A sum of squares for the transverse-field Ising model on a square pyramid

Each site has a spin ½ with Pauli matrices X, Y, Z, and a string is a product of these. Enclose the lowest eigenvalue E₀ of
  (a) H = 4Z₁Z₂ + 4Z₁Z₄ + 2Z₁Z₅ + 4Z₂Z₃ + 2Z₂Z₅ + 4Z₃Z₄ + 2Z₃Z₅ + 2Z₄Z₅ − X₁ − X₂ − X₃ − X₄ − X₅
  (b) H = Z₁Z₂ + Z₁Z₄ + Z₁Z₅ + Z₂Z₃ + Z₂Z₅ + Z₃Z₄ + Z₃Z₅ + Z₄Z₅ − X₁ − X₂ − X₃ − X₄ − X₅
  (c) H = Z₁Z₂ + Z₁Z₄ + Z₁Z₅ + Z₂Z₃ + Z₂Z₅ + Z₃Z₄ + Z₃Z₅ + Z₄Z₅ − 2X₁ − 2X₂ − 2X₃ − 2X₄ − 2X₅

Bounds are rounded outwards (lower ones down, upper ones up). Unless stated otherwise, percentages come from the rounded numbers as printed.

(a) Giving each term its own lowest eigenvalue, E₀ ≥ −29. The aim is to write the energy as a constant plus squares A†A, whose means cannot be negative. H is unchanged by the site permutations (1 2 3 4) and (1 3). Average the ground state over the group that these generate, and write ≃ between operators that then have equal means. Then H ≃ 16Z₁Z₂ + 8Z₁Z₅ − 4X₁ − X₅. In A†A, two strings with real coefficients leave a cross term only if they commute, and a relative factor i reverses that. Take
  A₁ = 4 + 4Z₂Z₃ + Z₂Z₅ − X₂
    A₁² = 34 + 32Z₂Z₃ + 8Z₂Z₅ − 8X₂ + 8Z₃Z₅ ≃ 34 + 32Z₁Z₂ + 16Z₁Z₅ − 8X₁
Let W = A₁², and compare it with the energy term by term:
operator | coefficient in W | in 2H
Z₁Z₂ | 32 | 32
Z₁Z₅ | 16 | 16
X₁ | −8 | −8
X₅ | 0 | −2
1 | 34 | 0
So 2H ≃ W − 34 − 2X₅. As ⟨W⟩ ≥ 0 and no string's mean exceeds 1 in size, E₀ ≥ (−34 − 2)/2 = −18.

For an upper bound, take the uniform mixture with Z₂Z₃ = Z₁Z₄ = Z₃Z₄ = −1, X₅ = 1. Only products of the fixed strings have nonzero means, so ⟨Z₁Z₂⟩ = −1, ⟨Z₁Z₅⟩ = ⟨Z₂Z₅⟩ = ⟨Z₃Z₅⟩ = ⟨Z₄Z₅⟩ = ⟨X₁⟩ = ⟨X₂⟩ = ⟨X₃⟩ = ⟨X₄⟩ = 0. This gives ⟨H⟩ = 4·(−1) + 4·(−1) + 4·(−1) + 4·(−1) − 1 = −17.

Hence −18 ≤ E₀ ≤ −17, a gap of 5.9% of the trial energy's depth below the spectrum's mean (at 0). Numerically (uncertified) E₀ ≈ −17.2711, so the lower bound has 73% of the slack.

(b) Term by term, E₀ ≥ −13. Average as before. Then H ≃ 4Z₁Z₂ + 4Z₁Z₅ − 4X₁ − X₅. Take
  A₁ = 4Z₁Z₅ + iZ₁Y₂ + iZ₁Y₄ − 4iZ₁Y₅
    A₁†A₁ = 34 − 32X₅ + 2Y₂Y₄ − 8Y₂Y₅ − 8Y₄Y₅ ≃ 34 − 32X₅ + 2Y₁Y₃ − 16Y₁Y₅
  A₂ = 11 + 2Z₁Z₂ + 7Z₂Z₃ + 5Z₂Z₅ − 8X₂ + iY₁Z₂ − iZ₂Y₃ − iZ₂Y₅ − Z₂Z₄
    A₂†A₂ = 267 + 44Z₁Z₂ + 154Z₂Z₃ + 110Z₂Z₅ − 176X₂ − 22Z₂Z₄ + 28Z₁Z₃ + 20Z₁Z₅ + 4X₁ − 4Z₁Z₄ + 70Z₃Z₅ − 14X₃ − 14Z₃Z₄ − 10X₅ − 10Z₄Z₅ − 16Y₁Y₂ + 16Y₂Y₃ + 16Y₂Y₅ − 2Y₁Y₃ − 2Y₁Y₅ + 2Y₃Y₅ ≃ 267 + 180Z₁Z₂ + 190Z₁Z₅ − 186X₁ + 6Z₁Z₃ − 10X₅ + 16Y₁Y₅ − 2Y₁Y₃
Let W = A₁†A₁ + A₂†A₂:
operator | in W | in 48H
Z₁Z₂ | 180 | 192
Z₁Z₅ | 190 | 192
X₁ | −186 | −192
X₅ | −32 − 10 = −42 | −48
Y₁Y₃ | 2 − 2 = 0 | 0
Y₁Y₅ | −16 + 16 = 0 | 0
Z₁Z₃ | 6 | 0
1 | 34 + 267 = 301 | 0
So 48H ≃ W − 301 + 12Z₁Z₂ + 2Z₁Z₅ − 6X₁ − 6X₅ − 6Z₁Z₃. Thus E₀ ≥ (−301 − 12 − 2 − 6 − 6 − 6)/48 = −111/16 = −6.9375.

For an upper bound, take these blocks side by side (unnormalized, with Z = 1 on ↑):
  2|↑↑⟩ + |↑↓⟩ + 7|↓↑⟩ + 2|↓↓⟩ on sites 1 and 4, with ⟨X₁⟩ = ⟨X₄⟩ = 16/29, ⟨Z₁⟩ = −24/29, ⟨Z₄⟩ = 24/29, ⟨Z₁Z₄⟩ = −21/29
  |↑↑↑⟩ + 2|↑↑↓⟩ + 5|↑↓↑⟩ + 5|↑↓↓⟩ + |↓↑↑⟩ + |↓↑↓⟩ + 2|↓↓↑⟩ + |↓↓↓⟩ on sites 2, 3 and 5, with ⟨X₂⟩ = ⟨X₃⟩ = 18/31, ⟨Z₂⟩ = 24/31, ⟨Z₃⟩ = −24/31, ⟨X₅⟩ = 30/31, ⟨Z₅⟩ = 0, ⟨Z₂Z₃⟩ = −21/31, ⟨Z₂Z₅⟩ = ⟨Z₃Z₅⟩ = −3/31
A term's mean is the product of its parts' means in the blocks. This gives ⟨H⟩ = (−24/29)·(24/31) − 21/29 − 21/31 − 3/31 + (−24/31)·(24/29) − 3/31 − 16/29 − 18/31 − 18/31 − 16/29 − 30/31 = −5492/899 ≤ −6.1090.

Hence −6.9375 ≤ E₀ ≤ −6.1090, a gap of 14% of the trial energy's depth below the spectrum's mean (at 0). Numerically E₀ ≈ −6.4336, so the lower bound has 61% of the slack. Of the unrounded lower bound's slack in the ground state, in shares rounded to add up, the squares in turn hold 2%, 47%, and the leftover terms 51%.

(c) Term by term, E₀ ≥ −18. Average as before. Then H ≃ 4Z₁Z₂ + 4Z₁Z₅ − 8X₁ − 2X₅. Take
  A₁ = 3 − 3X₅ + iZ₁Y₅ + iZ₂Y₅ + iZ₃Y₅ + iZ₄Y₅
    A₁†A₁ = 22 − 18X₅ + 6Z₁Z₅ + 6Z₂Z₅ + 6Z₃Z₅ + 6Z₄Z₅ + 2Z₁Z₂ + 2Z₁Z₃ + 2Z₁Z₄ + 2Z₂Z₃ + 2Z₂Z₄ + 2Z₃Z₄ ≃ 22 − 18X₅ + 24Z₁Z₅ + 8Z₁Z₂ + 4Z₁Z₃
  A₂ = 8 + 2Z₂Z₃ + 2Z₃Z₄ + Z₃Z₅ − 8X₃ − Z₁Z₃
    A₂² = 138 + 32Z₂Z₃ + 32Z₃Z₄ + 16Z₃Z₅ − 128X₃ − 16Z₁Z₃ + 8Z₂Z₄ + 4Z₂Z₅ − 4Z₁Z₂ + 4Z₄Z₅ − 4Z₁Z₄ − 2Z₁Z₅ ≃ 138 + 56Z₁Z₂ + 22Z₁Z₅ − 128X₁ − 8Z₁Z₃
Let W = 2A₁†A₁ + A₂²:
operator | in W | in 18H
Z₁Z₂ | 2·8 + 56 = 72 | 72
Z₁Z₅ | 2·24 + 22 = 70 | 72
X₁ | −128 | −144
X₅ | 2·(−18) = −36 | −36
Z₁Z₃ | 2·4 − 8 = 0 | 0
1 | 2·22 + 138 = 182 | 0
So 18H ≃ W − 182 + 2Z₁Z₅ − 16X₁. Thus E₀ ≥ (−182 − 2 − 16)/18 = −100/9 ≥ −11.1112.

For an upper bound, start from the state with X₁ = X₂ = X₃ = X₄ = X₅ = 1. With c = cos θ and s = sin θ, U = exp(iθG/2) has U†PU = cP + i·sPG if P anticommutes with G. Apply U in turn for
  G = Z₁Y₄, c₁ = 24/25, s₁ = −7/25
  G = Y₃Z₄, c₂ = 24/25, s₂ = −7/25
  G = Z₁Y₂, c₃ = 24/25, s₃ = −7/25
  G = Z₂Y₃, c₄ = 24/25, s₄ = −7/25
Only products of the fixed strings have nonzero means in the starting state, so ⟨Z₁Z₂⟩ = s₃ = −7/25, ⟨Z₁Z₄⟩ = s₁ = −7/25, ⟨Z₁Z₅⟩ = ⟨Z₂Z₅⟩ = ⟨Z₃Z₅⟩ = ⟨Z₄Z₅⟩ = 0, ⟨Z₂Z₃⟩ = s₁s₂s₃c₄ + c₂s₄ = −113232/390625, ⟨Z₃Z₄⟩ = s₂c₄ + s₁c₂s₃s₄ = −113232/390625, ⟨X₁⟩ = c₁c₃ = 576/625, ⟨X₂⟩ = c₃c₄ = 576/625, ⟨X₃⟩ = c₂c₄ − s₁s₂s₃s₄ = 357599/390625, ⟨X₄⟩ = c₁c₂ = 576/625, ⟨X₅⟩ = 1. This gives ⟨H⟩ = −7/25 − 7/25 − 113232/390625 − 113232/390625 − 2·(576/625) − 2·(576/625) − 2·(357599/390625) − 2·(576/625) − 2 ≤ −10.5002.

Hence −11.1112 ≤ E₀ ≤ −10.5002, a gap of 5.8% of the trial energy's depth below the spectrum's mean (at 0). Numerically E₀ ≈ −10.7904, so the lower bound has 53% of the slack. The squares hold 22%, 27%, and the leftover terms 51%.